Temple and Schur bounds for Mn₅ as a trigonal bipyramid without equatorial bonds

Sites 1, 4, 5 are Mn³⁺ (s = 2); sites 2, 3 are Mn⁴⁺ (s = 3/2). H = Σ J Sᵢ·Sⱼ over 6 bonds (model values, cm⁻¹):
J = 80 on 3–4
J = 60 on 2–4, 2–5, 3–5
J = 14 on 1–5
J = 12 on 1–4
Bound E(S), the lowest energy of total spin S, and find the ground state's spin.

Bounds are rounded outwards (lower ones down, upper ones up), and the squared elements w and the terms of Schur's sum are rounded up. Errors and differences come from the printed numbers.

With S(…) summing spins, H is H₀ = 60 S(2,3)·S(4,5) + 12 S₁·S(2,3,4,5) plus V = −12 S₁·S₂ − 12 S₁·S₃ + 2 S₁·S₅ + 20 S₃·S₄. If S(2,3), S(4,5) and S(2,3,4,5) have spins a, b and c, H₀ has Kambe's levels ε = −30 a(a+1) − 30 b(b+1) + 24 c(c+1) + 6 S(S+1) − 36. Piece by piece,
  −12 S₁·S₂ ≥ −12×2×(3/2) = −36
  −12 S₁·S₃ ≥ −12×2×(3/2) = −36
  2 S₁·S₅ ≥ −2×2×(2 + 1) = −12
  20 S₃·S₄ ≥ −20×(3/2)×(2 + 1) = −90
So V ≥ −36 − 36 − 12 − 90 = −174.

By Weyl, a sector's nth level is at least its nth ε − 174; ρ is this bound for n = 2. Its first Kambe state has ⟨H⟩ = η ≥ E, where each bond of V adds J × projection factors × the dot product of the groups it joins. V's squared elements w to other states follow from 6j symbols, and only nonzero ones are listed. Temple gives E ≥ η − Σw/(ρ − η) if η < ρ. The Schur complement gives E ≥ L if L < ρ and Σ w/(ε − 174 − L) ≤ η − L.

S = 1, 36 multiplets: (a, b, c) = (3, 4, 1) at ε = −936, (3, 4, 2) at −840, (3, 3, 1) at −696, (3, 4, 3) at −696, …
  η = −936 − 12×(−3/4)×(−3) − 12×(−3/4)×(−3) + 2×(5/4)×(−3) + 20×(1/2)×(1/2)×(−15) = −1072.5, and ρ = −1014.
  To (3, 4, 2) at −840: w = (−12 − 12 − 2)²×27/16 = 1140.75
  To (3, 3, 1) at −696: w = (3×2 + 20)²×27/112 < 162.965
  To (3, 3, 2) at −600: w = 2²×9/112 < 0.321429
  To (2, 3, 1) at −516: w = 20²×27/28 < 385.715
  Temple: E ≥ −1072.5 − 1689.751429/58.5 ≥ −1101.39.
  Schur: L = −1089.35 works, as 1140.75/75.35 + 162.965/219.35 + 0.321429/315.35 + 385.715/399.35 ≤ 15.13935 + 0.74295 + 0.00102 + 0.96586 = 16.84918 ≤ 16.85.

S = 2, 50 multiplets: (a, b, c) = (3, 4, 1) at ε = −912, (3, 4, 2) at −816, (3, 3, 0) at −720, (3, 3, 1) at −672, …
  η = −912 − 12×(−3/4)×(−1) − 12×(−3/4)×(−1) + 2×(5/4)×(−1) + 20×(1/2)×(1/2)×(−15) = −1007.5, and ρ = −990.
  To (3, 4, 2) at −816: w = (−12 − 12 − 2)²×63/16 < 2661.8
  To (3, 3, 0) at −720: w = 2²×18/7 < 10.286
  To (3, 3, 1) at −672: w = (2 + 20)²×27/112 < 116.68
  To (3, 3, 2) at −576: w = 2²×3/16 = 0.75
  To (2, 3, 1) at −492: w = 20²×27/28 < 385.72
  Temple: E ≥ −1007.5 − 3175.236/17.5 ≥ −1188.95, worse than Weyl's −1086.
  Schur: L = −1052.04 works, as 2661.8/62.04 + 10.286/158.04 + 116.68/206.04 + 0.75/302.04 + 385.72/386.04 ≤ 42.9046 + 0.0651 + 0.5663 + 0.0025 + 0.9992 = 44.5377 ≤ 44.54.

S = 0, 13 multiplets: (a, b, c) = (3, 4, 2) at ε = −852, (2, 4, 2) at −672, (3, 3, 2) at −612, (2, 3, 2) at −432, …
  η = −852 − 12×(−1/12)×(−6) − 12×(−1/12)×(−6) + 2×(7/12)×(−6) + 20×(1/2)×(1/2)×(−13) = −936, and ρ = −846.
  To (2, 4, 2) at −672: w = (−2×12 + 2×12 + 20)²×5/8 = 250
  To (3, 3, 2) at −612: w = (2×2 + 20)²×75/112 < 385.8
  To (2, 3, 2) at −432: w = 20²×45/56 < 321.5
  Temple: E ≥ −936 − 957.3/90 ≥ −946.64.
  Schur: L = −942.04 works, as 250/96.04 + 385.8/156.04 + 321.5/336.04 ≤ 2.604 + 2.473 + 0.957 = 6.034 ≤ 6.04.

S = 3, 52 multiplets: (a, b, c) = (3, 4, 1) at ε = −876, (3, 4, 2) at −780, (3, 3, 1) at −636, (3, 4, 3) at −636, …
  η = −876 − 12×(−3/4)×2 − 12×(−3/4)×2 + 2×(5/4)×2 + 20×(1/2)×(1/2)×(−15) = −910, and ρ = −954.
  To (3, 4, 2) at −780: w = (−12 − 12 − 2)²×9/2 = 3042
  To (3, 3, 1) at −636: w = (2×2 − 20)²×27/112 < 61.72
  To (3, 3, 2) at −540: w = 2²×3/14 < 0.8572
  To (2, 3, 1) at −456: w = 20²×27/28 < 385.8
  Temple fails, as η ≥ ρ.
  Schur: L = −991.83 works, as 3042/37.83 + 61.72/181.83 + 0.8572/277.83 + 385.8/361.83 ≤ 80.413 + 0.34 + 0.004 + 1.067 = 81.824 ≤ 81.83.

Diagonalization certifies −1081.0936 ≤ E(1) ≤ −1081.0935. Errors from that upper end, relative to η − E ≈ −1072.5 + 1081.0935 = 8.5935, with Schur and Ritz keeping the lowest Kambe states exactly:
  Weyl: ≥ −1110 (336%)
  Temple: ≥ −1101.39 (236%)
  1 state: ≥ −1089.35 (96.1%), ≤ −1072.5 (100%)
  2 states: ≥ −1081.64 (6.4%), ≤ −1079.68 (16%)
  4 states: ≥ −1081.31 (2.5%), ≤ −1080.21 (10%)
  5 states: ≥ −1081.30 (2.4%), ≤ −1080.24 (9.9%)
  9 states: ≥ −1081.105 (0.13%), ≤ −1081.055 (0.45%)
  16 states: ≥ −1081.0941 (<0.01%), ≤ −1081.0909 (0.030%)
Second-order perturbation theory, −1072.5 − 1140.75/96 − 162.965/240 − 0.321429/336 − 385.715/420 ≈ −1085.98, is too low by 57% of η − E.

For other spins Weyl gives E(4) ≥ −906 from (3, 4, 2), E(5) ≥ −702 from (3, 4, 3), E(6) ≥ −438 from (3, 4, 4), and no less for the rest. So S = 1 is lowest, by between −1052.04 + 1081.0935 = 29.0535 and −1007.5 + 1081.0936 = 73.5936 cm⁻¹.